Quantum energy of scalar vibrations on the simple cubic lattice with second neighbours at T = 1/8

The infinite simple cubic lattice with second neighbours has a site at each integer (r₁,r₂,r₃). Bonds join sites that differ by (1,0,0), (0,1,0), (0,0,1), (1,−1,0), (1,1,0), (1,0,−1), (1,0,1), (0,1,−1) or (0,1,1). Each site has one displacement u, with mass 1 and a pinning energy (1/2)u². Bonds have energy ½κ(u − u′)², with κ = 1 on every bond. With ħ and Boltzmann's constant 1, bound W, the excess of the quantum over the classical mean energy per mode.

Bounds are rounded outwards (lower ones down, upper ones up), and the gaps between them come from the printed numbers.

W is the mean of g = T(y coth y − 1), y = 4√x, over the eigenvalues x = ω² of D, the matrix of force constants. As a sum of 2Tx/(x + ν²) over Matsubara frequencies ν, g(x) has derivatives of alternating sign. The largest absolute row sum of D is 37, so x ≤ 37, and pinning gives x ≥ 1.

Summing the squares in a row of Dᵏ gives the diagonal of D²ᵏ.
D²: 19² + 18×1² = 379; D⁴: 379² + 12×32² + 6×30² + 8×6² + 6×5² + 48×2² + 12×1² = 161971; D⁶: 7765² + 12×834² + 6×738² + 8×282² + 6×237² + 24×81² + 24×72² + 12×39² + 24×15² + 6×13² + 24×12² + 32×6² + 72×3² + 12×1² = 73194781.

For k = 0, 1, …, the moments mₖ = ⟨xᵏ⟩ begin 1, 19, 379, 7765, 161971, 3424489, 73194781, 1578878131. The means of (37 − x)xᵏ begin 18, 324, 6258, 125334, 2568438, 53511312. Those of (x − 1)xᵏ begin 18, 360, 7386, 154206, 3262518, 69770292, and with both factors 306, 5934, 119076, 2443104.

A Gauss, Radau or Lobatto rule replaces the spectrum by a few weighted nodes with the same moments up to order K, fixing none, one or both ends of x's range as nodes. The others are the roots of a polynomial that is orthogonal under the weight which vanishes at those ends. The rule integrates a Hermite interpolant of g, whose remainder has one sign, so rules with a node at 1 give lower bounds and the others upper bounds.
K = 1: Lobatto gives (1/2) g(1) + (1/2) g(37) ≈ 0.1877 + 1.4582, so W ≥ 1.645.
   Gauss gives g(19), so W ≤ 2.055.
K = 2: Radau gives (1/19) g(1) + (18/19) g(20) ≈ 0.0198 + 2.0000, so W ≥ 2.019.
   Radau gives (18/19) g(18) + (1/19) g(37) ≈ 1.8913 + 0.1535, so W ≤ 2.045.
K = 3: Lobatto gives (71/1876) g(1) + 0.9449 g(989/51) + (31/1796) g(37) ≈ 0.014 + 1.962 + 0.050, so W ≥ 2.026.
   Gauss, from the roots of 3x² − 94x + 649, gives 0.1911 g((47 − √262)/3) + 0.8089 g((47 + √262)/3) ≈ 0.2823 + 1.7551, so W ≤ 2.038.
K = 4: Radau, from the roots of 93x² − 3243x + 26699, gives 0.01397 g(1) + 0.2749 g(13.32) + 0.71116 g(21.548) ≈ 0.0052 + 0.4673 + 1.5617, so W ≥ 2.0342.
   Radau, from the roots of 213x² − 6345x + 40157, gives 0.14913 g(9.1227) + 0.84748 g(20.666) + 0.003392 g(37) ≈ 0.2066 + 1.8204 + 0.0099, so W ≤ 2.0369.
K = 5: Lobatto, from the roots of 6805x² − 227738x + 1768252, gives 0.011258 g(1) + 0.22408 g(12.244) + 0.76357 g(21.222) + 0.0010930 g(37) ≈ 0.0042 + 0.3640 + 1.6633 + 0.0032, so W ≥ 2.0347.
   Gauss, from the roots of 329x³ − 14613x² + 194016x − 702662, gives 0.05781 g(5.884) + 0.38249 g(16.404) + 0.5597 g(22.13) ≈ 0.0629 + 0.7268 + 1.2465, so W ≤ 2.0362.
K = 6: Radau, from the roots of 87155x³ − 4239546x² + 64244181x − 291913463, gives 0.005622 g(1) + 0.08824 g(8.378) + 0.450537 g(17.7761) + 0.4556 g(22.49) ≈ 0.00211 + 0.11667 + 0.89345 + 1.02336, so W ≥ 2.03559.
   Radau, from the roots of 522595x³ − 22367964x² + 283045065x − 957044671, gives 0.04858 g(5.384) + 0.32687 g(15.569) + 0.624306 g(21.8488) + 0.0002429 g(37) ≈ 0.05029 + 0.60402 + 1.38105 + 0.00071, so W ≤ 2.03607.

Gaps are relative to the last row's midpoint, W ≈ 2.04, and some odd K are skipped.
K | W ≥ | W ≤ | gap/W
6 | 2.03559 | 2.03607 | 0.024%
7 | 2.03567 | 2.03595 | 0.014%
8 | 2.03581 | 2.03594 | 0.0064%
10 | 2.035867 | 2.035898 | 0.0015%
12 | 2.0358794 | 2.0358886 | 0.00045%
14 | 2.0358829 | 2.0358859 | 0.00015%
15 | 2.0358832 | 2.0358851 | 9.3×10⁻⁵%
These rules and 16 exact moments took 0.09 s. The Wigner–Kirkwood series begins with about 12.67 − 269.5 + 8414 − 280818 ≈ −272661, with growing terms. At K = 8, knowing only x ≤ 74 gives W ≤ 2.03594, and having no ceiling W ≤ 2.03595, which multiply the gap by 1.0 and 1.1. A floor of 0 in place of 1 gives W ≥ 2.03565, which multiplies it by 2.2.

The derivatives of √x and ln x alternate too, so the K = 15 rules put the zero-point energy per mode at 2.1608830 ≤ ⟨ω⟩/2 ≤ 2.1608850. Applied to T ln(2 sinh y), which includes the classical T ln(ω/T), they give the whole free energy per mode, 2.1608830 ≤ f ≤ 2.1608850.